The zero-point energy of springs on a graph of six sites and nine bonds

Each site has a position x and a momentum p = −i∂/∂x. Enclose the lowest eigenvalue E₀ of
  (a) 2H = Σ pᵢ² + x₁² + x₂² + x₃² + x₄² + x₅² + x₆² + 4(x₁ − x₂)² + 4(x₂ − x₃)² + 4(x₂ − x₄)² + 4(x₂ − x₅)² + 4(x₂ − x₆)² + 4(x₃ − x₆)² + 4(x₄ − x₅)² + 4(x₄ − x₆)² + 4(x₅ − x₆)²
  (b) 2H = Σ pᵢ² + 4x₁² + x₂² + x₃² + 4x₄² + 4x₅² + x₆² + (x₁ − x₂)² + 3(x₂ − x₃)² + 3(x₂ − x₄)² + 3(x₂ − x₅)² + (x₂ − x₆)² + 2(x₃ − x₆)² + (x₄ − x₅)² + 3(x₄ − x₆)² + 3(x₅ − x₆)²

Bounds are rounded outwards (lower ones down, upper ones up), and the rounded matrix W has its diagonal lowered where the proof needs it. Percentages come from the rounded numbers as printed.

(a) The potential is xᵀKx/2, with K = [[5, −4, 0, 0, 0, 0], [−4, 21, −4, −4, −4, −4], [0, −4, 9, 0, 0, −4], [0, −4, 0, 13, −4, −4], [0, −4, 0, −4, 13, −4], [0, −4, −4, −4, −4, 17]]. Dropping the springs gives E₀ ≥ 3, and a product of Gaussians gives E₀ ≤ ½Σ√Kᵢᵢ = 3/2 + √5/2 + √13 + √17/2 + √21/2 ≤ 10.5765. The exact answer is ½ tr √K, so let W be a rounded, symmetric √K. With A = ∇ + Wx and R = K − W², 2H = A†·A + ΣWᵢᵢ + xᵀRx. If R is diagonally dominant then R ⪰ 0, and ½ tr W is a lower bound. The energy of the state exp(−xᵀWx/2) exceeds that by ¼ tr(RW⁻¹), which is at most (tr R)/(4w) if W ⪰ w > 0.

Keeping only the diagonal and the bonds, take W = [[1.5, −0.7, 0, 0, 0, 0], [−0.7, 4.1, −0.7, −0.7, −0.7, −0.7], [0, −0.7, 2.2, 0, 0, −0.7], [0, −0.7, 0, 2.9, −0.7, −0.7], [0, −0.7, 0, −0.7, 2.9, −0.7], [0, −0.7, −0.7, −0.7, −0.7, 3.6]].
Then R = [[2.26, −0.08, −0.49, −0.49, −0.49, −0.49], [−0.08, 1.74, −0.08, −0.08, −0.08, −0.08], [−0.49, −0.08, 3.18, −0.98, −0.98, −0.43], [−0.49, −0.08, −0.98, 3.12, −0.92, −0.43], [−0.49, −0.08, −0.98, −0.92, 3.12, −0.43], [−0.49, −0.08, −0.43, −0.43, −0.43, 2.08]], whose diagonal dominates by 0.22, 1.34, 0.22, 0.22, 0.22, 0.22. So E₀ ≥ 8.6. Gershgorin's discs give w = 0.6, and E₀ ≤ 8.6 + 15.5/(4·0.6) = 1807/120 ≤ 15.0584, which does not improve on the earlier upper bound.

Take W = [[2.06, −0.66, −0.12, −0.12, −0.12, −0.12], [−0.66, 4.24, −0.66, −0.66, −0.66, −0.66], [−0.12, −0.66, 2.76, −0.18, −0.18, −0.7], [−0.12, −0.66, −0.18, 3.34, −0.74, −0.7], [−0.12, −0.66, −0.18, −0.74, 3.34, −0.7], [−0.12, −0.66, −0.7, −0.7, −0.7, 3.82]].
Then R = [[0.2632, −0.1588, 0.0156, 0.018, 0.018, 0.018], [−0.1588, 0.8444, −0.1588, −0.1456, −0.1456, −0.1456], [0.0156, −0.1588, 0.3776, 0.0248, 0.0248, −0.096], [0.018, −0.1456, 0.0248, 0.3244, −0.0292, −0.082], [0.018, −0.1456, 0.0248, −0.0292, 0.3244, −0.082], [0.018, −0.1456, −0.096, −0.082, −0.082, 0.4876]], whose diagonal dominates by 0.0348, 0.09, 0.0576, 0.0248, 0.0248, 0.064. So E₀ ≥ 9.78. Gershgorin's discs give w = 0.92, and E₀ ≤ 9.78 + 2.6216/(4·0.92) = 9653/920 ≤ 10.4924.

Hence 9.78 ≤ E₀ ≤ 10.4924, a gap of 9.5% of the upper bound on what the springs add (10.4924 − 3 = 7.4924). Numerically (uncertified) E₀ ≈ 9.9709, so the upper bound has 73% of the slack.

(b) Now K = [[5, −1, 0, 0, 0, 0], [−1, 12, −3, −3, −3, −1], [0, −3, 6, 0, 0, −2], [0, −3, 0, 11, −1, −3], [0, −3, 0, −1, 11, −3], [0, −1, −2, −3, −3, 10]]. Without springs, E₀ ≥ 9/2 = 4.5, and a product of Gaussians gives E₀ ≤ ½Σ√Kᵢᵢ = √3 + √5/2 + √6/2 + √10/2 + √11 ≤ 8.9726.

Keeping only the diagonal and the bonds, take W = [[2.1, −0.2, 0, 0, 0, 0], [−0.2, 3.2, −0.6, −0.5, −0.5, −0.3], [0, −0.6, 2, 0, 0, −0.4], [0, −0.5, 0, 3, −0.2, −0.5], [0, −0.5, 0, −0.2, 3, −0.5], [0, −0.3, −0.4, −0.5, −0.5, 2.8]].
Then R = [[0.55, 0.06, −0.12, −0.1, −0.1, −0.06], [0.06, 0.77, 0, −0.15, −0.15, 0.06], [−0.12, 0, 1.48, −0.5, −0.5, −0.26], [−0.1, −0.15, −0.5, 1.46, −0.3, −0.35], [−0.1, −0.15, −0.5, −0.3, 1.46, −0.35], [−0.06, 0.06, −0.26, −0.35, −0.35, 1.41]], whose diagonal dominates by 0.11, 0.35, 0.1, 0.06, 0.06, 0.33. So E₀ ≥ 8.05. Gershgorin's discs give w = 1, and E₀ ≤ 8.05 + 7.13/(4·1) = 9.8325, which does not improve on the earlier upper bound.

Take W = [[2.1, −0.2, −0.05, 0, 0, 0], [−0.2, 3.2, −0.55, −0.5, −0.5, −0.3], [−0.05, −0.55, 2.2, −0.1, −0.1, −0.4], [0, −0.5, −0.1, 3.15, −0.25, −0.55], [0, −0.5, −0.1, −0.25, 3.15, −0.55], [0, −0.3, −0.4, −0.55, −0.55, 2.95]].
Then R = [[0.5475, 0.0325, 0.105, −0.105, −0.105, −0.08], [0.0325, 0.8275, −0.26, −0.17, −0.17, 0.075], [0.105, −0.26, 0.675, 0.015, 0.015, −0.215], [−0.105, −0.17, 0.015, 0.4525, 0.0125, 0.0275], [−0.105, −0.17, 0.015, 0.0125, 0.4525, 0.0275], [−0.08, 0.075, −0.215, 0.0275, 0.0275, 0.4425]], whose diagonal dominates by 0.12, 0.12, 0.065, 0.1225, 0.1225, 0.0175. So E₀ ≥ 8.375. Gershgorin's discs give w = 1, and E₀ ≤ 8.375 + 3.3975/(4·1) ≤ 9.2244, which does not improve on the earlier upper bound.

Hence 8.375 ≤ E₀ ≤ 8.9726, a gap of 13% of the upper bound on what the springs add (8.9726 − 4.5 = 4.4726). Numerically E₀ ≈ 8.6854, so the lower bound has 52% of the slack.